Replacing the long-range repulsion in oxazole by a short-range lower bound

The molecule is C₃H₃NO, with the SMILES c1cocn1. Its five heavy atoms, numbered in that order, have one π orbital each, and the five bonds are 1–2–3–4–5 and 1–5. The Hamiltonian is H = −t Σ hᵢⱼ + Σ εᵢnᵢ + U Σ nᵢ↑nᵢ↓ + Σ Vᵢⱼ(nᵢ − zᵢ)(nⱼ − zⱼ), where hᵢⱼ = Σσ (c†ᵢσ cⱼσ + h.c.) hops along a bond. Here t = 2.4 eV and U = 11.13 eV. The site energy εᵢ is −12 eV on oxygen 3, −2 eV on nitrogen 5, and 0 elsewhere. The core charge zᵢ is 2 on atom 3, and 1 elsewhere. The geometry is idealized as flat, with bonds of 1.4 Å and regular rings. The last sum has each pair of atoms once. At r Å apart, Vᵢⱼ is the Mataga–Nishimoto form U/(1 + Ur/14.4) rounded to 0.01 eV, which at the shortest distances gives 5.35 eV at 1.40 Å and 4.05 eV at 2.265 Å.

E₀ is the lowest energy of this finite Pariser–Parr–Pople model with six π electrons. How much of the repulsion can a short-range model keep, while staying below it as an operator?

Bounds are rounded outwards (lower ones down, upper ones up), and the uniform repulsion W is rounded down. Errors come from the printed numbers, and those marked ≤ are rounded up.

Up to one-body terms the repulsion is ½Σᵢⱼ Vᵢⱼnᵢnⱼ, with Vᵢᵢ = U. Its rows are:
atom 1: 11.13, 5.35, 4.05, 4.05, 5.35
atom 2: 5.35, 11.13, 5.35, 4.05, 4.05
atom 3: 4.05, 5.35, 11.13, 5.35, 4.05
atom 4: 4.05, 4.05, 5.35, 11.13, 5.35
atom 5: 5.35, 4.05, 4.05, 5.35, 11.13

Put xᵢ = nᵢ − ρᵢ, with ρ = (1.02, 1.06, 1.74, 0.97, 1.21) rounded from the density of H's numerical ground state, so that Σxᵢ = 0; all eigenvalues below are on such neutral vectors. If V − W is positive semidefinite on them, dropping ½x·(V − W)x can only lower the energy. This is Onsager's argument, and it leaves the repulsion W and a one-body potential. The simpler model's ground state, tried in the full H, also gives an upper bound. A uniform on-site W can be as large as V's least eigenvalue, 4.977 eV. With W = 4.97 eV, the dropped term's mean in H's numerical ground state is spread over V's eigenvectors as follows.

eigenvalue v | ⟨x²⟩ along it | ½(v − 4.97)⟨x²⟩
4.977 (2 modes together) | 1.0341 | 0.004
7.883 (2 modes together) | 0.4900 | 0.714

A small semidefinite program then chooses, for each of two ranges, a W that is positive semidefinite on neutral vectors and makes that mean nearly least, and V − W ⪰ 0 is checked exactly after rounding. The table has each entry where some W isn't 0.

atom or pair | V | W on-site | W up to one bond
1 | 11.13 | 4.85 | 7.08
2 | 11.13 | 5.25 | 7.08
3 | 11.13 | 4.58 | 7.08
4 | 11.13 | 5.27 | 7.08
5 | 11.13 | 4.82 | 7.08
1–2 | 5.35 | 0 | 1.30
1–5 | 5.35 | 0 | 1.30
2–3 | 5.35 | 0 | 1.30
3–4 | 5.35 | 0 | 1.30
4–5 | 5.35 | 0 | 1.30

Each interacting model's energy is certified by Cholesky factorization in every spin sector, in about 0.04 s. The best determinant found, which breaks spin symmetry with |n↑ − n↓| up to 0.16, gives −22.4433 eV, which is 1.0474 eV above the last row's upper bound. Errors are measured from that bound, as shares of this correlation energy.

W | largest eigenvalue of V − W | dropped term's mean in H's state | Σ⟨nᵢ↑nᵢ↓⟩ in the simpler model | E₀ ≥ | E₀ ≤ | lower bound's error
none (Hartree) | 7.88 | 4.505 | 1.84 | −29.2267 | −22.1465 | 548%
uniform on-site | 2.91 | 0.718 | 1.60 | −24.2677 | −23.4236 | 74%
on-site | 3.13 | 0.711 | 1.60 | −24.2615 | −23.4231 | 74%
up to one bond | 0.00 | 0.000 | 1.56 | −23.4908 | −23.4907 | ≤0.01%
all of V | 0.00 | 0.000 | 1.56 | −23.4908 | −23.4907 | –

Cutting V off in the fluctuations x, while keeping the one-body potential, isn't safe. Taking U alone or U and the bonds' Vᵢⱼ as W leaves least eigenvalues of −6.15 and −6.55 eV in V − W, and gives energies of about −20.372 and −23.452 eV, both above E₀.